Relaxation rate of a facilitated spin chain with a softened constraint

In equilibrium the sites of an infinite chain independently hold 0 or 1, with probabilities 1/4 and 3/4. Site i is redrawn at rate 1 if all of {i − 1, i + 2} are 1, and at rate 1/10 otherwise. Bound the generator's gap Δ.

All bounds are rounded outwards (lower ones down, upper ones up). The percentage width comes from the printed bounds, as does the percentage after “at least”, which is rounded down.

Minus the generator is H = Σhᵢ, where hᵢ = g(1 − average over site i), and the rate g depends on the context, which is written with a dot for that site. Comparison with independent sites gives Δ ≥ 1/10.

On 2 free sites (in parentheses) between fixed ones, the nonzero blocks of H are
0(00,01,10,11)00 (and 2 more with this spectrum): [[6,−3,−3,0], [−1,4,0,−3], [−1,0,4,−3], [0,−1,−1,2]]/40, eigenvalues 0, 1/10 (×2), 1/5
0(00,01,10,11)01 (and 2 more with this spectrum): [[6,−3,−3,0], [−1,4,0,−3], [−1,0,31,−30], [0,−1,−10,11]]/40, characteristic polynomial x(10x − 1)(400x² − 480x + 71), eigenvalues 0, 1/10, (12 − √73)/20, (12 + √73)/20
1(00,01,10,11)10: [[33,−3,−30,0], [−1,31,0,−30], [−10,0,13,−3], [0,−10,−1,11]]/40, eigenvalues 0, 1/10, 1, 11/10
1(00,01,10,11)11: [[33,−3,−30,0], [−1,31,0,−30], [−10,0,40,−30], [0,−10,−10,20]]/40, characteristic polynomial x(x − 1)(40x² − 84x + 35), eigenvalues 0, (21 − √91)/20, 1, (21 + √91)/20

On 3 free sites, the slowest blocks of H are
0(000,001,010,011,100,101,110,111)00: [[9,−3,−3,0,−3,0,0,0], [−1,7,0,−3,0,−3,0,0], [−1,0,7,−3,0,0,−3,0], [0,−1,−1,5,0,0,0,−3], [−1,0,0,0,7,−3,−3,0], [0,−1,0,0,−1,5,0,−3], [0,0,−1,0,−1,0,5,−3], [0,0,0,−1,0,−1,−1,3]]/40, eigenvalues 0, 1/10 (×3), 1/5 (×3), 3/10
0(000,001,010,011,100,101,110,111)01 (and 2 more with this spectrum): [[9,−3,−3,0,−3,0,0,0], [−1,7,0,−3,0,−3,0,0], [−1,0,34,−30,0,0,−3,0], [0,−1,−10,14,0,0,0,−3], [−1,0,0,0,7,−3,−3,0], [0,−1,0,0,−1,5,0,−3], [0,0,−1,0,−1,0,32,−30], [0,0,0,−1,0,−1,−10,12]]/40, characteristic polynomial x(10x − 1)²(5x − 1)(400x² − 480x + 71)(400x² − 560x + 123), eigenvalues 0, 1/10 (×2), (12 − √73)/20, 1/5, (14 − √73)/20, …

A short certificate, checked exactly, is M = 0.43{h₁,h₂} + 0.57{h₂,h₃} + {h₁,h₃} + ΣᵢΣ_P aᵢ(P) g(P) Pᵢ ≥ 0, where h = Σg(P) P, with one projector P for each context:
context | g | a₁, a₂, a₃ | g − Σa
0·00 | 1/10 | −0.05, 0, 0.03 | 0.12
0·01 | 1/10 | 0.05, −0.01, −0.06 | 0.12
0·10 | 1/10 | 0, 0, −0.02 | 0.12
0·11 | 1/10 | 0.05, 0, −0.07 | 0.12
1·00 | 1/10 | −0.02, 0, 0 | 0.12
1·01 | 1 | 0.35, 0.25, 0.28 | 0.12
1·10 | 1/10 | −0.05, 0.01, 0.02 | 0.12
1·11 | 1 | 0.45, 0.11, 0.32 | 0.12
The anticommutators have total weight 1 at each distance up to 2, as in H², and farther terms commute and have products ≥ 0. So the translates of M add up to at most H² − 0.12H, and Δ ≥ 0.12.

Upper bounds. A test function Σₓe^(ikx)uₓ gives Δ ≤ f/S, its Dirichlet form over its variance, per site. Below, [w] is 1 where the string w occurs and 0 elsewhere. For u = [000] at k = 0, f sums probability × rate × |change|² over one direction of each move that contributes: 00(1→0)00 3/1024 × 1/40 × 9; 00(1→0)01 9/1024 × 1/40 × 4; 00(1→0)1 9/256 × 1/40 × 1; 10(1→0)00 9/1024 × 1/40 × 4; 10(1→0)01 27/1024 × 1/40 × 1; 1(1→0)00 9/256 × 1/40 × 1. S is the Fourier sum of the covariances at all distances, and both come from unrounded values. The best few distinct bounds from each length of string, with k the best multiple of π/2 or π/3 for each u:
u | mean | covariance at distance 0, 1, … | k | S | f | Δ ≤
[0] | 1/4 | 3/16 | 0 | 3/16 | 291/2560 | 97/160
[00] | 1/16 | 15/256, 3/256 | 0 | 21/256 | 363/10240 | 121/280
[01] | 3/16 | 39/256, −9/256 | π | 57/256 | 993/10240 | 331/760
[000] | 1/64 | 63/4096, 15/4096, 3/4096 | 0 | 99/4096 | 99/20480 | 1/5
[010] | 3/64 | 183/4096, −9/4096, 27/4096 | π | 255/4096 | 681/20480 | 227/425
[0001] | 3/256 | 759/65536, −9/65536, −9/65536, −9/65536 | 0 | 705/65536 | 0.00235 | 0.219
[11000] | 9/1024 | 0.00871, −0.0000772, −0.0000772, −0.0000772, … | π/3 | 0.00894 | 0.00226 | 0.253
[110001] | 27/4096 | 0.00655, −0.0000435, −0.0000435, −0.0000435, … | π/3 | 0.006693 | 0.001985 | 0.297
Optimizing u on 2, 3, 7, 9 sites (2, 4, 64, 256 parameters, 0.4 s) gives Δ ≤ 0.419, 0.1908, 0.18807, 0.18806 at k = 0.

Lower bounds. Let εₘ be the least nonzero level of m consecutive terms with the worst fixed boundary. Terms more than 2 apart commute, so their products are ≥ 0, and ‖h‖ ≤ 1. Squaring the block and adding its translates, as Knabe did, then gives Δ ≥ (mεₘ − 2²)/(m − 2), which no length below makes positive. More flexibly, a semidefinite program makes Σᵢⱼhᵢhⱼ/(m − |i − j|) − γΣhᵢ/m + Y⊗1 − 1⊗Y ≥ 0 on the block, where Y acts on the excited states of m − 1 terms, within each class of strings that they connect. Over all translates Y cancels and only distant products are missing, so H² ≥ γH and Δ ≥ γ.
m | largest matrix | εₘ ≥ | that boundary | unknowns in Y | γ | seconds
3 | 8 | 1/10 | 0…00 | 48 | 0.163 | 0.03
4 | 16 | 1/10 | 0…00 | 224 | 0.1821 | 0.05
5 | 32 | 1/10 | 0…00 | 960 | 0.18778 | 0.4
6 | 64 | 1/10 | 0…00 | 3968 | 0.18791 | 9
7 | 128 | 0.099999 | 0…00 | – | not run | 0.05
8 | 256 | 0.099999 | 0…00 | – | not run | 0.2

What mattered at m = 5. Each version of that inequality is limited by a worst block state (uncertified), whose products at distance 0, 1, … add up to about the best γ, in units of its energy. With Y = 0 it has 33, ≈0, ≈0, 33, 33% (100% in all before rounding) of its energy on successive terms (averaged over degenerate states), whereas Y forces equal shares.
version | % of its energy in the leading contexts | products by distance | γ
Y = 0 | 1·10: 31, 0·11: 19, 1·00: 19, 0·10: 17, the rest: 14 | 0.1000, ≈0, ≈0, ≈0, ≈0 | 0.0999
no products beyond distance 2 | 0·01: 24, 1·00: 22, 0·00: 15, 0·11: 14, the rest: 25 | 0.163, 0.015, 0.001 | 0.1795
full | 0·01: 29, 0·00: 22, 1·00: 21, 0·11: 15, the rest: 13 | 0.152, 0.032, 0.001, 0.002, 0.001 | 0.18778

So 0.18791 ≤ Δ ≤ 0.18806, a width of 0.080% of the upper bound. The level ε₈ ≤ 0.100001, with 33, ≈0, ≈0, ≈0, ≈0, ≈0, 33, 33% (100% in all before rounding) of its energy on successive terms (averaged over its degenerate states), lies at least 46% below Δ: the ends put it inside the bulk gap.